From density inequalities to an energy bound: U⁵⁵⁺

U⁵⁵⁺ (rubidium-like uranium) has 37 electrons and a fixed nucleus, with H = Σᵢ(−½∇ᵢ² − 92/rᵢ) + W (continuum, nonrelativistic, atomic units), where W sums 1/rᵢⱼ over 666 pairs. A state with density ρ has kinetic energy T ≥ K∫ρ^(5/3) with K = 2.235 (Lieb–Thirring, with Frank, Hundertmark, Jex and Nam's constant), and ⟨W⟩ ≥ D(ρ) − C∫ρ^(4/3) with C = 1.68 (Lieb–Oxford), where D is the Hartree energy. Use them to bound U⁵⁵⁺'s lowest energy E.

Bounds are rounded outwards (lower ones down, upper ones up). Gaps and percentages come from the printed numbers.

The Hartree–Fock determinant [Kr] 4d ²D gives E ≤ −23345. It has T = 23346 against K∫ρ^(5/3) = 17260, and a repulsion 311 below its Hartree energy against the allowance C∫ρ^(4/3) = 675 (ρ spherically averaged). So Lieb–Thirring gives away 6086, or 26% of T, and Lieb–Oxford 364.

Without W, Lieb–Thirring gives E ≥ −1.471 × 92² × 37^(1/3) ≥ −41488, where the exact shells give −92²(2/2 + 8/8 + 18/18 + 9/32) ≥ −27773. To keep W, use D(ρ) ≥ ∫Vρ − D(σ), which drops D(ρ − σ) ≥ 0. Here σ is a sum of Gaussians of charges q and radii a, with the potential V = Σq erf(r/a)/r. Then E ≥ 37μ − D(σ) + ∫min[Kρ^(5/3) − Cρ^(4/3) − (92/r − V + μ)ρ], minimized over ρ at each point. With (q, a) = (0.43, 0.0033), (2.7, 0.016), (9.3, 0.049), (24.5, 0.13) and μ = −170, E ≥ −35941. That is still 8168 below the bare shells.

Instead, apply Lieb–Thirring only to a share ε of T, just to tame the concave term, and keep the rest exact. As f(ρ) = εKρ^(5/3) − Cρ^(4/3) ≥ −C²ρ/(4εK), that costs about εT + 37C²/(4εK) = 23346ε + 11.7/ε, which suggests ε ≈ 0.022. The full bound is best at ε = 0.022, which leaves 37 electrons in h = −0.489∇² − 92/r + V − C²/(0.088K), a shift of about 14.4. Then (q, a) = (1.2, 0.0093), (5.5, 0.036), (17.7, 0.11), (12.6, 0.25) gives D(σ) ≤ 4452.2 (the unrounded sum of self-energies near 61.8, 335, 1136, 253 and cross terms near 200, 217, 68.2, 949, 310, 921) and, per electron, the lower bounds 1s² −3862.0, 2s² −766.2, 2p⁶ −744.1, 3s² −278.2, 3p⁶ −268.0, 3d¹⁰ −249.7, 4s² −143.6, 4p⁶ −139.1, 4d −131.1, so E ≥ −19635.3 − 4452.2 ≥ −24088.

A better line under f is a tangent to its convex envelope g, taken at the local value of σ: f(ρ) ≥ g(σ) + g′(σ)(ρ − σ). For ε = 0.03, g = f above ρ = (C/(2εK))³ = 1966, where the determinant has about 10 electrons. Now h = −0.485∇² − 92/r + V + g′(σ), with (q, a) = (0.16, 0.0049), (1.2, 0.011), (5.5, 0.038), (17.5, 0.11), (12.6, 0.25). The tables give its terms at a few radii (adding V's parts as rounded), and then its filled levels beside the unscreened ones.

r | σ | V | g′(σ)
0.01 | 93900 | 16 + 96 + 160 + 179 + 57 = 508 | 129
0.02 | 22000 | 8 + 59 + 149 + 178 + 57 = 451 | 25.0
0.05 | 5250 | 3 + 24 + 103 + 168 + 56 = 354 | −5.18
0.1 | 1170 | 2 + 12 + 55 + 140 + 54 = 263 | −10.5
0.2 | 163 | 0.8 + 6.0 + 27.5 + 86.6 + 46.8 = 167.7 | −10.5
0.5 | 2.65 | 0.3 + 2.4 + 11.0 + 35.0 + 25.1 = 73.8 | −10.5

subshell | electrons | −92²/(1.94n²) | determinant's orbital energy | level ≥
1s | 2 | −4363 | −3827 | −3785.4
2s | 2 | −1091 | −761 | −758.7
2p | 6 | −1091 | −739 | −739.6
3s | 2 | −485 | −271 | −274.7
3p | 6 | −485 | −261 | −265.4
3d | 10 | −485 | −242 | −248.4
4s | 2 | −273 | −132 | −140.3
4p | 6 | −273 | −127 | −136.1
4d | 1 | −273 | −119 | −128.5

With D(σ) ≤ 4441.9 (the unrounded sum of self-energies near 2.08, 52.2, 318, 1111, 253 and cross terms near 18.0, 25.9, 28.7, 9.10, 188, 214, 68.2, 933, 309, 911) and ∫[σg′(σ) − g(σ)] ≤ 163.6, E ≥ −19377.3 − 4441.9 − 163.6 ≥ −23983. Other shares, with σ refitted, give:

ε | constant shift: E ≥ | tangent: E ≥ | gain
0.007 | −24868 | −24867 | 1
0.01 | −24438 | −24432 | 6
0.06 | −24702 | −24107 | 595
0.1 | −25713 | −24358 | 1355

Evaluating each step in the determinant splits the gap (uncertified):

step | constant, ε = 0.022 | tangent, ε = 0.03
Lieb–Oxford | 364 | 364
Lieb–Thirring on εT | 134 | 183
replacing f by a line | 235 | 83
D(ρ − σ) | 1 | 1
the rest (orbital relaxation, mesh and rounding) | 9 | 7

The pointwise, constant and tangent bounds miss the determinant by 54%, 3.2% and 2.7% of its energy. In the last, Lieb–Oxford causes 57% of the gap. The bound −23983 closes 86% of the bare shells' gap. Onsager's smearing, which needs no share of T, gives the best bound, E ≥ −23640. The pointwise, constant and tangent bounds took 1, 2 and 9 seconds, but the constant one started from the σ of Onsager's bound, which took 6.